33 particles with the Riesz repulsion 1/r⁶ in a periodic 2D cell

33 identical classical particles lie in a periodic cell of area 33, which is a 60° rhombus. They and their images interact by v(r) = 1/r⁶. Enclose e₀, the least value of the energy per particle e.

Bounds, including those on the frustration, are rounded outwards (lower ones down, upper ones up). Gaps come from the printed bounds.

The edges are 6.173, 6.173, and the wave exp(2πik·x) with indices (n₁ n₂) has k² = q/28.579, where q = n₁² + n₂² − n₁n₂. Take Ewald's split v = s + w with s = ∫ exp(−τr²) τ² dτ/Γ(3) over τ > π, and let a hat denote the Fourier transform. Then e = b + ½ Σ s(r) + ½ Σ m ŵ(k). The first sum is over a particle's partners and images, averaged over particles, and the second over k ≠ 0, with m = |Σ exp(2πik·x)|²/1089. The constant is b = [ŵ(0) − w(0)]/2 = 1.2919. Both sums are nonnegative, so e₀ ≥ 1.291.

A Bravais lattice fits if its reciprocal basis has integer indices with determinant ±33. The best found are:
basis | q | first three r (partners) | ½ Σ s | ½ Σ m ŵ | e, at most
(3 −3) (4 7) | 27, 37 | 0.972 (2), 1.138 (4), 1.784 (4) | 0.7211 | 0.2232 | 2.237
(6 3) (1 6) | 27, 31 | 0.972 (2), 1.042 (2), 1.309 (2) | 0.7962 | 0.2390 | 2.328
(1 5) (7 2) | 21, 39 | 0.857 (2), 1.168 (2), 1.412 (2) | 1.584 | 0.355 | 3.24
(5 2) (1 7) | 19, 43 | 0.815 (2), 1.227 (2), 1.461 (2) | 2.27 | 0.44 | 4.01
The best of 304 numerical descents is lower by 0.041. A particle's nearest partners average 0.18 at 0.96, 0.18 at 0.97, 0.73 at 0.99–1.01, 2.18 at 1.02–1.06, 0.36 at 1.07 and 0.36 at 1.10, and its verified energy gives e₀ ≤ 2.196.

Following Delsarte and Yudin, move a function g(x) = Σ g_k cos(2πk·x)/33 from the first sum to the second. Both stay nonnegative if g lies below s summed over images and g_k ≥ −ŵ(k), and the bound rises by [g₀ − g(0)]/2. Linear programs find g, and Taylor bounds on boxes prove the inequality. Gaps are relative to the 0.904 between b and the upper bound. Unused waves have g_k = 0, so their ½ Σ m ŵ is dropped, which is listed for the best trial on the same scale. The relaxed (dual) optimum can give an unused wave an impossible m ≤ −0.002, and the first with k² < 5.5 is named.
q up to | waves | lower bound | gap | dropped | violated | seconds
9 | 36 | 1.434 | 84% | 24% | m(4 2) = −0.23 | 0.2
19 | 72 | 1.745 | 50% | 24% | m(5 4) = −0.24 | 0.1
31 | 120 | 1.929 | 30% | 3.5% | m(7 6) = −0.11 | 0.2
64 | 240 | 2.078 | 13% | under 0.1% | m(9 7) = −0.087 | 0.3
93 | 348 | 2.085 | 12% | under 0.1% | m(11 8) = −0.022 | 0.4
144 | 516 | 2.086 | 12% | under 0.1% | m(14 7) = −0.13 | 0.6
So 2.086 ≤ e₀ ≤ 2.196.

Some waves of the best certificate, with m averaged over those related by symmetry (uncertified; 0 means zero within the solvers' tolerance):
indices | number | q | k | ŵ | ŵ + g_k | m, relaxed | m, trial
(1 1) | 6 | 1 | 0.187 | 6.34 | 10.7 | 0 | 5×10⁻⁵
(2 1) | 6 | 3 | 0.324 | 4.44 | 7.73 | 0 | 6×10⁻⁵
(2 2) | 6 | 4 | 0.374 | 3.76 | 6.62 | 0 | 0.0001
(3 3) | 6 | 9 | 0.561 | 1.73 | 3.00 | 0 | 0.0001
(4 2) | 6 | 12 | 0.648 | 1.11 | 1.81 | 0 | 1×10⁻⁵
(4 3) | 12 | 13 | 0.674 | 0.964 | 1.51 | 0 | 5×10⁻⁵
(4 4) | 6 | 16 | 0.748 | 0.632 | 0.874 | 0 | 0.0003
(5 3) | 12 | 19 | 0.815 | 0.418 | 0.455 | 0 | 0.00071
(5 4) | 12 | 21 | 0.857 | 0.319 | 0.294 | 0 | 0.0022
(5 5) | 6 | 25 | 0.935 | 0.187 | 0.072 | 0 | 0.0068
(6 3) | 6 | 27 | 0.972 | 0.144 | 0.022 | 0 | 0.019
(6 4) | 12 | 28 | 0.990 | 0.126 | 0.0051 | 0 | 0.031
(6 5) | 12 | 31 | 1.041 | 0.0854 | 0 | 0.28 | 0.28
(6 6) | 6 | 36 | 1.122 | 0.0450 | 0 | 0.37 | 0.11
(7 4) | 12 | 37 | 1.138 | 0.0396 | 0 | 0.048 | 0.0040
(7 5) | 12 | 39 | 1.168 | 0.0307 | 0.0044 | 0 | 0.050
(7 6) | 12 | 43 | 1.227 | 0.0186 | 0.013 | 0 | 0.050
(8 4) | 6 | 48 | 1.296 | 0.00995 | 0.038 | 0 | 0.0044
(7 7) | 6 | 49 | 1.309 | 0.00879 | 0.038 | 0 | 0.025
(8 5) | 12 | 49 | 1.309 | 0.00879 | 0.046 | 0 | 0.0019
Over all waves, and from unrounded values, the trial's ½ Σ (ŵ + g_k) m is 37% of the gap, with 4% from (7 6), and its pairs' s − g is the rest.

The infinite triangular crystal has e = 2.071. This cell provably frustrates it, by between 0.015 and 0.13 per particle.